A moment hierarchy for spins 1/2 on a dodecagonal prism

All 24 sites have spin s = 1/2. H = Σ J Sᵢ·Sⱼ over 36 bonds:
J = 1 on the path 1–2–…–12, the path 13–14–…–24, 1–12, 1–13, 2–14, 3–15, 4–16, 5–17, 6–18, 7–19, 8–20, 9–21, 10–22, 11–23, 12–24, 13–24
It has 1.7×10⁷ states and 48 site symmetries. Enclose its ground-state energy E₀.

Bounds are rounded outwards (lower ones down, upper ones up). Gaps and percentages come from the printed bounds.

Luttinger–Tisza. The matrix J has det(x − J) = x⁴(x + 3)(x + 2)²(x + 1)³(x − 1)³(x − 2)²(x − 3)(x² + 2x − 2)²(x² − 2x − 2)². Its lowest eigenvalue is −3, so J + μ ⪰ 0 for μ = 3. Then H + ½Σ μSᵢ² is a sum of squares, and E₀ ≥ −½Σ μ s(s+1) = −½(24×3×0.75) ≥ −27.000. With s² instead, unentangled states have ⟨H⟩ ≥ −9.000.

Or split H into solvable pieces and their symmetry images, and add up the minima. S(A) sums the spins on the sites A:
  0.5 S₁·S(2,12,13) ≥ −0.5×(1/2)×(3/2 + 1) = −0.625 [24 images]
Pairs in several pieces get their full J: 2×0.5 = 1 on 1–2, 1–13 (and pairs equivalent by symmetry). So E₀ ≥ −24×0.625 = −15. Luttinger–Tisza's optimum would make 0.5 S₁·S(2,12,13) ≈ −1.12, below its minimum.

Singlets on 1–13, 2–14, 3–15, 4–16, 5–17, 6–18, 7–19, 8–20, 9–21, 10–22, 11–23, 12–24 give E₀ ≤ −12×0.75 = −9.

Matrix-product states of spin 0 keeping 10, 30 and 100 multiplets (2 s) certify E₀ ≤ −13.863, −13.880 and −13.880. From below, minimize ⟨H⟩ over moments that obey ⟨O†O⟩ ≥ 0 for O in a growing span of operators, and two commutator conditions that any ground state meets. Quadratics are Sᵢ·Sⱼ, Sᵢ×Sⱼ and the symmetric traceless tensors SᵢᵃSⱼᵇ. Gaps are relative to the best trial energy, −13.880:
  the identity and the 24 spins, which is Luttinger–Tisza with the best μ (13 moments, <0.1 s): E₀ ≥ −27.000, gap 95%
  + quadratics on the 36 bonds (79 moments, 0.2 s): E₀ ≥ −14.397, gap 3.7%
  + quadratics on 84 pairs within distance 2 (248 moments, 0.4 s): E₀ ≥ −14.263, gap 2.8%
  + quadratics on all 276 pairs (789 moments, 3 s): E₀ ≥ −14.028, gap 1.1%
  + ⟨[H, Sᵢ·Sⱼ×Sₖ]⟩ = 0 (789 moments, 2 s): E₀ ≥ −14.019, gap 1.0%
  + ⟨[O†, [H, O]]⟩ ≥ 0 (789 moments, 9 s): E₀ ≥ −13.962, gap 0.59%
  + Sᵢ(Sⱼ·Sₖ) and Sᵢ·Sⱼ×Sₖ on connected sites (1485 moments, 14 s): E₀ ≥ −13.903, gap 0.17%
So −0.5793 ≤ E₀/24 ≤ −0.5783. Entanglement gains at least −9 + 13.88 = 4.88, and the enclosure's width, 0.023, is 0.47% of that.

The quadratics gain 12.972 in reaching −14.028. That bound falls to −14.164 (1% of the gain lost) without Sᵢ·Sⱼ, falls to −14.096 (under 1% of the gain lost) without Sᵢ×Sⱼ and falls to −14.038 (under 1% of the gain lost) without the tensors.

Uncertified mean ⟨Sᵢ·Sⱼ⟩ in the last relaxation (trial state in brackets), for 204 of the 276 pairs:
  distance 1: −0.353 (−0.352) on 24 pairs like 1–2, −0.452 (−0.453) on 12 pairs like 1–13
  distance 2: 0.147 (0.144) on 24 pairs like 1–3, 0.214 (0.213) on 24 pairs like 1–14
  distance 3: −0.102 (−0.097) on 24 pairs like 1–4, −0.149 (−0.145) on 24 pairs like 1–15
  distance 4: 0.074 (0.066) on 24 pairs like 1–5
  distance 5: −0.061 (−0.053) on 24 pairs like 1–6
  distance 6: 0.056 (0.049) on 12 pairs like 1–7
  distance 7: −0.057 (−0.049) on 12 pairs like 1–19
The pieces' gap of 8.1% arises as the trial state's unrounded correlations give 0.5 S₁·S(2,12,13) ≈ −0.58 against −0.625.

With ⟨H⟩ at most the trial energy, quadratics and commutators certify that in any ground state ⟨Sᵢ·Sⱼ⟩, averaged over the 24 pairs like 1–2, is in [−0.377, −0.341], below the unentangled limit −0.25. Likewise S(S+1) ≤ 0.8, so the total spin is 0. As no loop is frustrated, Lieb–Mattis agrees.